Two fermions and an impurity in a one-dimensional trap

Two identical fermions A of mass 4 and an atom B of mass 3 move on a continuous line, each in a harmonic trap with ħ = ω = 1. Pairs repel by gδ(x − x′), with g(AB) = 0.5. E is the second level of odd parity of the internal motion, without the centre of mass's ½.

Bounds are rounded outwards (lower ones down, upper ones up). Gaps come from the printed numbers.

In mass-scaled coordinates this is a plane oscillator, where a pair of reduced mass μ makes a δ line of strength γ = g√μ: 0.5√(12/7) = 0.65465 for AB. Each ordering fills a wedge of angle φ, with cos²φ = 2 × (12/7)/4² = 3/14 (62.425°) for AAB and cos²φ = (12/7) × (12/7)/3² = 16/49 (55.150°) for ABA. Free levels are 2, 4, 4, 6, 6, 6, 8, 8, …, and hard cores on all three pairs give 1 + 180°/55.150° in ABA, so 4 ≤ E ≤ 4.264.

In the free states with (2, 1) and (0, 3) quanta along and across AA, √π V = 2 × 0.65465 × [[0.1583, 0.2812], [0.2812, 0.5392]] ≈ [[0.207, 0.368], [0.368, 0.706]], with eigenvalues 0.012 and 0.901, so first order estimates 4 + 0.012/√π = 4.007.

Weinstein weakens each line by letting it act on only n Hermite modes. With G their free resolvent, each negative eigenvalue of 1/γ + G(ε) is a level lifted above ε. One mode for each line lifts this level by less than 0.01.

Rayleigh–Ritz with polynomials in each wedge's polar coordinates gives upper bounds. Gaps are relative to ħω.
n | trial functions | lower | upper | gap | time
1 | hard cores | 4.00 | 4.27 | 27% | 40 ms
2 | 12 | 4.00 | 4.13 | 13% | 50 ms
4 | 40 | 4.006949 | 4.006972 | 0.0023% | 50 ms
8 | 84 | 4.00694981 | 4.00694986 | 5.0×10⁻⁶% | 70 ms
So 4.00694981 ≤ E ≤ 4.00694986.

The same methods enclose the other low levels of this symmetry.
level | free | bounds (lower at n = 8) | all cores hard
lowest | 2 | [2.486122, 2.486129] | 1 + 180°/62.425° ≈ 3.883 in AAB
third | 4 | [4.428249, 4.428266] | 3 + 180°/62.425° ≈ 5.883 in AAB
fourth | 6 | [6.005850, 6.005851] | 3 + 180°/55.150° ≈ 6.264 in ABA
fifth | 6 | [6.170503, 6.170505] | 1 + 360°/62.425° ≈ 6.767 in AAB
sixth | 6 | [6.392141, 6.392174] | 5 + 180°/62.425° ≈ 7.883 in AAB

Scaling all couplings:
g(AB) | lower at n = 16 | upper
0.05 | 4.0006778 | 4.0006779
0.25 | 4.0034274 | 4.0034275
1 | 4.0142685 | 4.0142686
5 | 4.0781097 | 4.0781109